Lowest level of a quantum-well structure with 150 meV barriers

In this cross-section the outer rectangles reach to infinity. The inner columns are 4, 4 and 4 nm wide, and the inner rows, from the top, 8 and 4 nm high.

  1    2   [3]   4    5
  6   [7]  [8]   9   10
 11   12  [13] [14] [15]
 16   17   18  [19]  20

Brackets mark the well material, with V = 0 and effective mass m = 0.067. Elsewhere V = 150 meV and m = 0.084. Bound the lowest level E of −∇·c∇ + V in the plane, where c = (38.1/m) meV·nm², and its binding energy below the continuum of the quantum wells. Then bound the probabilities of some well-occupied rectangles.

Bounds, including those on the binding energy and probabilities, are rounded outwards (lower ones down, upper ones up). Gaps, binding energies and the probabilities' ranges come from the printed bounds.

In meV and nm, c = 568.7 in the well and 453.6 outside. Motion along any one column or row costs at least that line's one-dimensional lowest level ε.

line | well widths | ε ≥
column 1, 6, 11, 16 | no well | 150
column 2, 7, 12, 17 | 8 nm | 36.1
column 3, 8, 13, 18 | unbounded | 0
column 4, 9, 14, 19 | unbounded | 0
column 5, 10, 15, 20 | 4 nm | 75.2
row 1, 2, 3, 4, 5 | 4 nm | 75.2
row 6, 7, 8, 9, 10 | 8 nm | 36.1
row 11, 12, 13, 14, 15 | unbounded | 0
row 16, 17, 18, 19, 20 | 4 nm | 75.2

The outermost lines put the continuum's edge between 75.231 and 75.232. With ε as the potential along the other axis, and the smaller c throughout, the adiabatic bound is E ≥ 22.4 by columns and 35.7 by rows. Hard walls around an 8×8 nm rectangle give E ≤ 568.7×π²/32 ≤ 175.5, too high to show binding.

Hersch's method gives each shared border its own number p, and adds p∫ψ² over that border to the energy on one side and −p∫ψ² on the other, which changes nothing in total. Each rectangle then separates into intervals with these Robin coefficients at their ends (c∂ψ/∂n + pψ = 0), and E is at least the lowest rectangle's level. The table gives each interval's two coefficients and its ground state, with rounded constants and coordinates measured within the rectangle, and adds up the exact levels, each rounded down.

rectangle | x ends: ground state | y ends: ground state | level ≥
1 | (open, −150): exp(0.331x) | (−145, open): exp(−0.320y) | 150 − 49.7 − 46.4 = 53.9
2 | (150, −130): sinh(0.282x + 1.3) | (−165, open): exp(−0.364y) | 150 − 36.1 − 60.1 = 53.8
3 | (130, 205): cos(0.347x − 0.58) | (−95, open): exp(−0.167y) | 68.4 − 15.9 = 52.5
4 | (−205, 205): exp(−0.452x) | (−35, open): exp(−0.0772y) | 150 − 92.7 − 2.8 = 54.5
5 | (−205, open): exp(−0.452x) | (−25, open): exp(−0.0551y) | 150 − 92.7 − 1.4 = 55.9
6 | (open, −235): exp(0.518x) | (140, 145): cos(0.233y − 0.92) | 150 − 121.8 + 24.6 = 52.8
7 | (235, −30): sin(0.213x + 0.48) | (145, 165): cos(0.222y − 0.86) | 25.8 + 27.9 = 53.7
8 | (30, 180): cos(0.267x − 0.20) | (25, 95): cos(0.144y − 0.30) | 40.4 + 11.8 = 52.2
9 | (−180, 75): cosh(0.410(4−x) + 0.43) | (−95, 35): cosh(0.216(8−y) + 0.37) | 150 − 76.2 − 21.2 = 52.6
10 | (−75, open): exp(−0.165x) | (−195, 25): cosh(0.431(8−y) + 0.13) | 150 − 12.5 − 84.1 = 53.4
11 | (open, −155): exp(0.342x) | (145, −140): sinh(0.308y + 2.0) | 150 − 53.0 − 43.0 = 54.0
12 | (155, −150): sinh(0.330x + 2.0) | (155, −145): sinh(0.318y + 1.7) | 150 − 49.4 − 45.9 = 54.7
13 | (150, 20): cos(0.243x − 0.83) | (150, −25): cos(0.182y − 0.97) | 33.5 + 18.9 = 52.4
14 | (−20, 90): cos(0.147x + 0.23) | (85, 95): cos(0.267y − 0.51) | 12.2 + 40.5 = 52.7
15 | (−90, open): exp(−0.158x) | (130, 195): cos(0.343y − 0.59) | −14.3 + 66.9 = 52.6
16 | (open, −150): exp(0.331x) | (open, −145): exp(0.320y) | 150 − 49.7 − 46.4 = 53.9
17 | (150, −140): sinh(0.307x + 1.6) | (open, −155): exp(0.342y) | 150 − 42.7 − 53.0 = 54.3
18 | (140, −145): cosh(0.321x + 2.0) | (open, −150): exp(0.331y) | 150 − 46.7 − 49.7 = 53.6
19 | (145, 165): cos(0.339x − 0.65) | (open, −85): exp(0.149y) | 65.1 − 12.8 = 52.3
20 | (−165, open): exp(−0.364x) | (open, −130): exp(0.287y) | 150 − 60.1 − 37.3 = 52.6

Hence E ≥ 52.2, set by rectangle 8. Subdividing tightens this. Each row below uses the optimal p on its grid for the lower bound, and Rayleigh–Ritz with piecewise biquadratic functions for the upper one. Those end in exponential tails.

parts per inner side | per open side | numbers p | lower | upper | gap/binding | time
1 | 1 | 31 | 52.87 | 56.24 | 16% | 7 ms
2 | 2 | 142 | 54.20 | 54.97 | 3.8% | 20 ms
4 | 4 | 604 | 54.63 | 54.82 | 0.93% | 50 ms
8 | 8 | 2488 | 54.758 | 54.805 | 0.23% | 0.2 s
16 | 17 | 10676 | 54.792 | 54.804 | 0.059% | 1.4 s

It binds by 20.427 to 20.440 meV (the table divides by the first), where the adiabatic bound allows 39.6 and the certificate 23.1.

Add a potential ±v where the ground state has probability P. As a trial state it gives E(±v) ≤ E ± vP, so with E ≤ 54.804, Hersch's lower bounds on E(+v) and E(−v) confine P.

place | v | E(+v) ≥ | E(−v) ≥ | proved range of P | best trial state
8 | 2 | 55.341 | 54.160 | 26.8% to 32.2% | 29.6%
7 | 2 | 55.173 | 54.328 | 18.4% to 23.8% | 21.1%
13 | 5 | 55.245 | 54.240 | 8.8% to 11.3% | 10.0%
14 | 5 | 55.155 | 54.320 | 7.0% to 9.7% | 8.3%
the barrier | 5 | 55.582 | 53.910 | 15.5% to 17.9% | 16.8%